Bounding H² instead of H: six Majorana fermions with six couplings

The γᵢ are Hermitian, with γᵢγⱼ + γⱼγᵢ = 2δᵢⱼ, and act on 8 states, of both fermion parities. A string is a Hermitian product such as iγ₁γ₂, and squares to 1. Enclose the lowest eigenvalue E₀ of
  (a) H = iγ₂γ₅ − iγ₅γ₆ + γ₁γ₂γ₃γ₄ + γ₁γ₂γ₃γ₅ − γ₁γ₂γ₃γ₆ + γ₁γ₂γ₄γ₅
  (b) H = −iγ₂γ₅ − 2iγ₅γ₆ + γ₁γ₂γ₃γ₄ − γ₁γ₂γ₃γ₅ + γ₁γ₂γ₃γ₆ − 2γ₁γ₂γ₄γ₅
  (c) H = −4iγ₂γ₅ − 3iγ₅γ₆ − 2γ₁γ₂γ₃γ₄ − γ₁γ₂γ₃γ₅ − 2γ₁γ₂γ₃γ₆ + 4γ₁γ₂γ₄γ₅

Bounds are rounded outwards (lower ones down, upper ones up). Percentages come from the rounded numbers as printed.

(a) A sum Σ aP of mutually anticommuting strings squares to Σ a², so it is at least −√(Σ a²). Splitting the terms into such groups,
  γ₁γ₂γ₃γ₄ + iγ₂γ₅ − γ₁γ₂γ₃γ₆ ≥ −√(1 + 1 + 1) = −√3
  γ₁γ₂γ₃γ₅ + γ₁γ₂γ₄γ₅ − iγ₅γ₆ ≥ −√(1 + 1 + 1) = −√3
and E₀ ≥ −2√3 ≥ −3.4642.

In H², only commuting pairs leave cross terms:
  2(iγ₂γ₅)(γ₁γ₂γ₃γ₅) = 2iγ₁γ₃
  2(iγ₂γ₅)(γ₁γ₂γ₄γ₅) = 2iγ₁γ₄
  2(−iγ₅γ₆)(γ₁γ₂γ₃γ₄) = −2iγ₁γ₂γ₃γ₄γ₅γ₆
  2(−γ₁γ₂γ₃γ₆)(γ₁γ₂γ₄γ₅) = 2γ₃γ₄γ₅γ₆
So H² = 6 + 2iγ₁γ₃ + 2iγ₁γ₄ − 2iγ₁γ₂γ₃γ₄γ₅γ₆ + 2γ₃γ₄γ₅γ₆.

Grouping again,
  2iγ₁γ₃ + 2iγ₁γ₄ + 2γ₃γ₄γ₅γ₆ ≤ √(4 + 4 + 4) = 2√3
  −2iγ₁γ₂γ₃γ₄γ₅γ₆ ≤ 2
Thus H² ≤ 8 + 2√3 and E₀ ≥ −3.3859.

For an upper bound, start from the uniform mixture with iγ₁γ₄ = 1, iγ₂γ₅ = −1. With c = cos θ and s = sin θ, U = exp(iθG/2) has U†PU = cP + i·sPG if P anticommutes with G. Apply U in turn for
  G = iγ₃γ₄, c₁ = 21/29, s₁ = −20/29
  G = γ₁γ₃γ₅γ₆, c₂ = 15/17, s₂ = 8/17
  G = iγ₂γ₆, c₃ = 12/13, s₃ = 5/13
  G = γ₁γ₃γ₄γ₅, c₄ = 24/25, s₄ = 7/25
Only products of the fixed strings have nonzero means in the starting state, so ⟨iγ₂γ₅⟩ = −c₂c₃c₄ = −864/1105, ⟨iγ₅γ₆⟩ = c₂s₃c₄ = 72/221, ⟨γ₁γ₂γ₃γ₄⟩ = −c₂c₃s₄ = −252/1105, ⟨γ₁γ₂γ₃γ₅⟩ = s₁c₂c₃c₄ = −3456/6409, ⟨γ₁γ₂γ₃γ₆⟩ = s₂ = 8/17, ⟨γ₁γ₂γ₄γ₅⟩ = −c₁c₃c₄ = −6048/9425. This gives ⟨H⟩ = −864/1105 − 72/221 − 252/1105 − 3456/6409 − 8/17 − 6048/9425 ≤ −2.9872.

Hence −3.3859 ≤ E₀ ≤ −2.9872, a gap of 13% of the trial energy's depth below the spectrum's mean (at 0). Numerically (uncertified) E₀ ≈ −3.38587, so the upper bound has over 99% of the slack.

(b) Grouping the terms,
  γ₁γ₂γ₃γ₄ − iγ₂γ₅ + γ₁γ₂γ₃γ₆ ≥ −√(1 + 1 + 1) = −√3
  −γ₁γ₂γ₃γ₅ − 2γ₁γ₂γ₄γ₅ − 2iγ₅γ₆ ≥ −√(1 + 4 + 4) = −3
and E₀ ≥ −3 − √3 ≥ −4.7321.

The cross terms are
  2(−iγ₂γ₅)(−γ₁γ₂γ₃γ₅) = 2iγ₁γ₃
  2(−iγ₂γ₅)(−2γ₁γ₂γ₄γ₅) = 4iγ₁γ₄
  2(−2iγ₅γ₆)(γ₁γ₂γ₃γ₄) = −4iγ₁γ₂γ₃γ₄γ₅γ₆
  2(γ₁γ₂γ₃γ₆)(−2γ₁γ₂γ₄γ₅) = 4γ₃γ₄γ₅γ₆
So H² = 12 + 2iγ₁γ₃ + 4iγ₁γ₄ − 4iγ₁γ₂γ₃γ₄γ₅γ₆ + 4γ₃γ₄γ₅γ₆.

Grouping again,
  2iγ₁γ₃ + 4iγ₁γ₄ + 4γ₃γ₄γ₅γ₆ ≤ √(4 + 16 + 16) = 6
  −4iγ₁γ₂γ₃γ₄γ₅γ₆ ≤ 4
Thus H² ≤ 22 and E₀ ≥ −√22 ≥ −4.6905.

For an upper bound, start from the uniform mixture with γ₁γ₂γ₄γ₅ = 1, γ₁γ₂γ₃γ₆ = −1. Apply U in turn for
  G = γ₁γ₂γ₃γ₅, c₁ = 4/5, s₁ = −3/5
  G = γ₁γ₃γ₅γ₆, c₂ = 21/29, s₂ = −20/29
  G = iγ₃γ₄, c₃ = 12/13, s₃ = −5/13
  G = iγ₃γ₅, c₄ = 40/41, s₄ = −9/41
Then ⟨iγ₂γ₅⟩ = −c₁s₂c₄ = 640/1189, ⟨iγ₅γ₆⟩ = −s₁c₄ = 24/41, ⟨γ₁γ₂γ₃γ₄⟩ = c₁c₃s₄ = −432/2665, ⟨γ₁γ₂γ₃γ₅⟩ = −c₁s₃ = 4/13, ⟨γ₁γ₂γ₃γ₆⟩ = −c₁c₂c₃c₄ = −8064/15457, ⟨γ₁γ₂γ₄γ₅⟩ = c₁c₃c₄ = 384/533. This gives ⟨H⟩ = −640/1189 − 2·(24/41) − 432/2665 − 4/13 − 8064/15457 − 2·(384/533) ≤ −4.1413.

Hence −4.6905 ≤ E₀ ≤ −4.1413, a gap of 13% of the trial energy's depth below the spectrum's mean (at 0). Numerically E₀ ≈ −4.6904, so the upper bound has all of the slack, but for rounding.

(c) Grouping the terms,
  −2γ₁γ₂γ₃γ₄ − γ₁γ₂γ₃γ₅ + 4γ₁γ₂γ₄γ₅ ≥ −√(4 + 1 + 16) = −√21
  −4iγ₂γ₅ − 2γ₁γ₂γ₃γ₆ − 3iγ₅γ₆ ≥ −√(16 + 4 + 9) = −√29
and E₀ ≥ −√21 − √29 ≥ −9.9678.

The cross terms are
  2(−4iγ₂γ₅)(−γ₁γ₂γ₃γ₅) = 8iγ₁γ₃
  2(−4iγ₂γ₅)(4γ₁γ₂γ₄γ₅) = −32iγ₁γ₄
  2(−3iγ₅γ₆)(−2γ₁γ₂γ₃γ₄) = 12iγ₁γ₂γ₃γ₄γ₅γ₆
  2(−2γ₁γ₂γ₃γ₆)(4γ₁γ₂γ₄γ₅) = 16γ₃γ₄γ₅γ₆
So H² = 50 + 8iγ₁γ₃ − 32iγ₁γ₄ + 12iγ₁γ₂γ₃γ₄γ₅γ₆ + 16γ₃γ₄γ₅γ₆.

Grouping again,
  8iγ₁γ₃ − 32iγ₁γ₄ + 16γ₃γ₄γ₅γ₆ ≤ √(64 + 1024 + 256) = 8√21
  12iγ₁γ₂γ₃γ₄γ₅γ₆ ≤ 12
Thus H² ≤ 62 + 8√21 and E₀ ≥ −9.9329.

For an upper bound, start from the uniform mixture with iγ₁γ₄ = −1, iγ₂γ₅ = 1. Apply U in turn for
  G = iγ₂γ₆, c₁ = 12/13, s₁ = −5/13
  G = γ₁γ₃γ₅γ₆, c₂ = 15/17, s₂ = −8/17
  G = iγ₃γ₅, c₃ = 40/41, s₃ = −9/41
Then ⟨iγ₂γ₅⟩ = c₁c₂c₃ = 7200/9061, ⟨iγ₅γ₆⟩ = −s₁c₃ = 200/533, ⟨γ₁γ₂γ₃γ₄⟩ = −c₁s₃ = 108/533, ⟨γ₁γ₂γ₃γ₅⟩ = 0, ⟨γ₁γ₂γ₃γ₆⟩ = −c₁s₂c₃ = 3840/9061, ⟨γ₁γ₂γ₄γ₅⟩ = −c₁c₃ = −480/533. This gives ⟨H⟩ = −4·(7200/9061) − 3·(200/533) − 2·(108/533) − 2·(3840/9061) + 4·(−480/533) = −6384/697 ≤ −9.1592.

Hence −9.9329 ≤ E₀ ≤ −9.1592, a gap of 8.4% of the trial energy's depth below the spectrum's mean (at 0). Numerically E₀ ≈ −9.9328, so the upper bound has over 99% of the slack.